Ground-state phase diagram of the hard-core lattice gas on the stuffed honeycomb lattice

The infinite stuffed honeycomb lattice consists of the integer points (x, y), of type A where x − y is divisible by 3 and B elsewhere, with metric R² = x² + xy + y². Each site has an occupation n = 0 or 1, and H = Σ V nᵢnⱼ − Σ μ nᵢ, counting each pair once, with couplings labelled by symmetry class. No two particles may form a pair of class 1 or 1′.

class | R² | example | pairs per site
1 | 1 | (0,0) to (1,0), A–B | 2
1′ | 1 | (1,0) to (0,1), B–B | 1
2 | 3 | (2,0) to (0,1), B–B | 2

Bound the ground-state energy per site, E₀, for all real V₂, μ_A and μ_B.

With spatial averages θ = ⟨n⟩ and P = ⟨nᵢnⱼ⟩, the energy per site is E = −(1/3)μ_A θ_A − (2/3)μ_B θ_B + 2V₂P₂. An inequality that holds in every state of a small cluster can be averaged over all the cluster's symmetry images. That makes it a linear constraint on these moments in any configuration, periodic or not. Below, a, b, c, … are the values on a cluster's sites, in order, and brackets give the classes of their pairs.

On the pair a (2,0), b (0,1) [types BB; in class 2], L₁ = ⟨b(1−a)⟩ = θ_B − P₂ ≥ 0.
On the rhombus a (0,0), b (1,0), c (−1,1), d (0,1) [types ABBB; ab, ac, ad, bd, cd excluded; bc in class 2], the integer N = a+b+c+d has ⟨N⟩ = θ_A + 3θ_B and ⟨N²⟩ = θ_A + 3θ_B + 2P₂, so (N−1)(N−2) ≥ 0 gives L₂ = 1 − θ_A − 3θ_B + P₂ ≥ 0.
On the centred triangle a (1,−1), b (1,0), c (2,0), d (0,1) [types BBBB; ab, bc, bd excluded; ac, ad, cd in 2], N = a+b+c+d has ⟨N⟩ = 4θ_B and ⟨N²⟩ = 4θ_B + 6P₂, so (N−1)(N−2) ≥ 0 gives L₃ = 1 − 4θ_B + 3P₂ ≥ 0.
On a (2,−2), b (0,−1), c (1,−1), d (2,−1), e (3,−1), f (0,0), g (1,0), k (2,0), l (−1,1), m (0,1), o (1,1), p (2,1), r (0,2) [types BBBABABBBBABB], add these lines, whose means follow the arrows:
  −(d + f + o) → −3θ_A
  −(a + b + e + l + p + r) − 3(c + k + m) − 5g → −20θ_B
  ab + ag + bg + ck + cm + eg + ep + gl + gp + gr + km + lr − (ae + bl + pr) → 9P₂
Over 262 allowed states the least sum is −6, so L₄ = 6 − 3θ_A − 20θ_B + 9P₂ ≥ 0.
On a (2,−2), b (3,−2), c (0,−1), d (1,−1), e (3,−1), f (4,−1), g (−1,0), k (1,0), l (2,0), m (4,0), o (−1,1), p (0,1), r (1,1), s (2,1), t (3,1), u (−2,2), v (0,2), w (1,2), β (3,2), γ (−2,3), ζ (−1,3), η (1,3), κ (2,3), ξ (−1,4), π (0,4) [types BBBBBBBBBBBBABBBBBBBBBBBB], add:
  −16r → −16θ_A
  −(a + b + c + f + g + m + u + β + γ + κ + ξ + π) − 2(d + e + o + t + ζ + η) − 11(k + l + p + s + v + w) → −90θ_B
  5(ks + kv + lp + lw + pw + sv) + ac + bf + gu + mβ + γξ + κπ → 36P₂
  4(kw + lv + ps) − (al + bk + cp + fs + gk + lm + pγ + sκ + uv + vπ + wβ + wξ) → 0, in a further class 3′, with R² = 4
Over 68,285 allowed states the least sum is −28, so L₅ = 14 − 8θ_A − 45θ_B + 18P₂ ≥ 0.

These, with the obvious θ_A ≥ 0 and P₂ ≥ 0, enclose a polytope with 10 vertices. As E is linear, its least value at a vertex bounds E₀ from below.

vertex | k with Lₖ = 0 | θ_A | θ_B | P₂ | E
I | 1, 2 | 1 | 0 | 0 | −μ_A/3
II | 1, 2 | 0 | 1/2 | 1/2 | (3V₂ − μ_B)/3
III | 1 | 0 | 0 | 0 | 0
IV | 2, 3 | 1/4 | 1/4 | 0 | (−μ_A − 2μ_B)/12
V | 3 | 0 | 1/4 | 0 | −μ_B/6
VI | 3, 4 | 0 | 3/8 | 1/6 | (4V₂ − 3μ_B)/12
VII | 2, 3, 4 | 1/9 | 1/3 | 1/9 | (6V₂ − μ_A − 6μ_B)/27
VIII | 4, 5 | 0 | 2/5 | 2/9 | (20V₂ − 12μ_B)/45
IX | 2, 4, 5 | 1/16 | 3/8 | 3/16 | (18V₂ − μ_A − 12μ_B)/48
X | 2, 5 | 0 | 4/9 | 1/3 | (18V₂ − 8μ_B)/27

Periodic structures realize these:
I: particles on type A and vacancies on type B.
II: particles only where x − y ≡ 1 mod 3 (3-site cell).
III: the empty lattice.
IV: particles only at (0,0), (2,0), (0,2), with periods (2,2), (−2,4) (12-site 2×2 cell).
V: particles only at (0,1), (2,1), with periods (2,2), (−2,4) (12-site 2×2 cell).
VI: particles only where 2x − 5y ≡ 1, 2, 5, 13, 16, 17 mod 24 (24-site cell).
VII: particles only at (0,0), (2,0), (3,1), (5,1), (0,2), (1,3), (1,5), with periods (3,3), (−3,6) (27-site 3×3 cell).
VIII: particles only where 7x − y ≡ 1, 4, 10, 14, 16, 20, 26, 29, 31, 35, 40, 44 mod 45 (45-site cell).
IX: particles only at (0,−2), (2,−2), (−2,0), (0,0), (2,0), (5,0), (7,0), (3,1), (−2,2), (0,2), (1,3), (0,5), (0,7), with periods (4,4), (−4,8) (48-site 4×4 cell).

No structure was found for X, so the bounds do not meet everywhere. At μ_A = 48, μ_B = 144, V₂ = 19, for example, X and VIII give −30 ≤ E₀ ≤ −1348/45, a gap of 0.15% of the range of the realized vertices' energies, −1348/45 to 0. A realized vertex is a ground state wherever no adjacent vertex (in brackets) is lower, for example:
III: μ_A ≤ 0 (I), 3V₂ ≥ μ_B (II), μ_B ≤ 0 (V).
IV: 2μ_B ≥ 3μ_A (I), μ_A ≥ 0 (V), 24V₂ + 5μ_A ≥ 6μ_B (VII).
V: μ_B ≥ 0 (III), μ_A ≤ 0 (IV), 4V₂ ≥ μ_B (VI).
VI: μ_B ≥ 4V₂ (V), 3μ_B ≥ 12V₂ + 4μ_A (VII), 20V₂ ≥ 3μ_B (VIII).
VII: 6μ_B ≥ 24V₂ + 5μ_A (IV), 12V₂ + 4μ_A ≥ 3μ_B (VI), 66V₂ + 7μ_A ≥ 12μ_B (IX).
VIII: 3μ_B ≥ 20V₂ (VI), 12μ_B ≥ 50V₂ + 15μ_A (IX), 15V₂ ≥ 2μ_B (X).
IX: 12μ_B ≥ 66V₂ + 7μ_A (VII), 50V₂ + 15μ_A ≥ 12μ_B (VIII), 126V₂ + 9μ_A ≥ 20μ_B (X).

The last table starts from the box in which each moment has its own range, and admits the Lₖ by cluster size. It counts the region's vertices and those that a structure realizes. The searches whose results were kept took 1 s.

inequalities | vertices | realized | relative volume
none | 8 | 2 | 37.0
up to 2 sites | 6 | 2 | 18.5
up to 4 sites | 6 | 5 | 1.001
up to 13 sites | 8 | 7 | 1.0001
up to 25 sites | 10 | 9 | 1.0000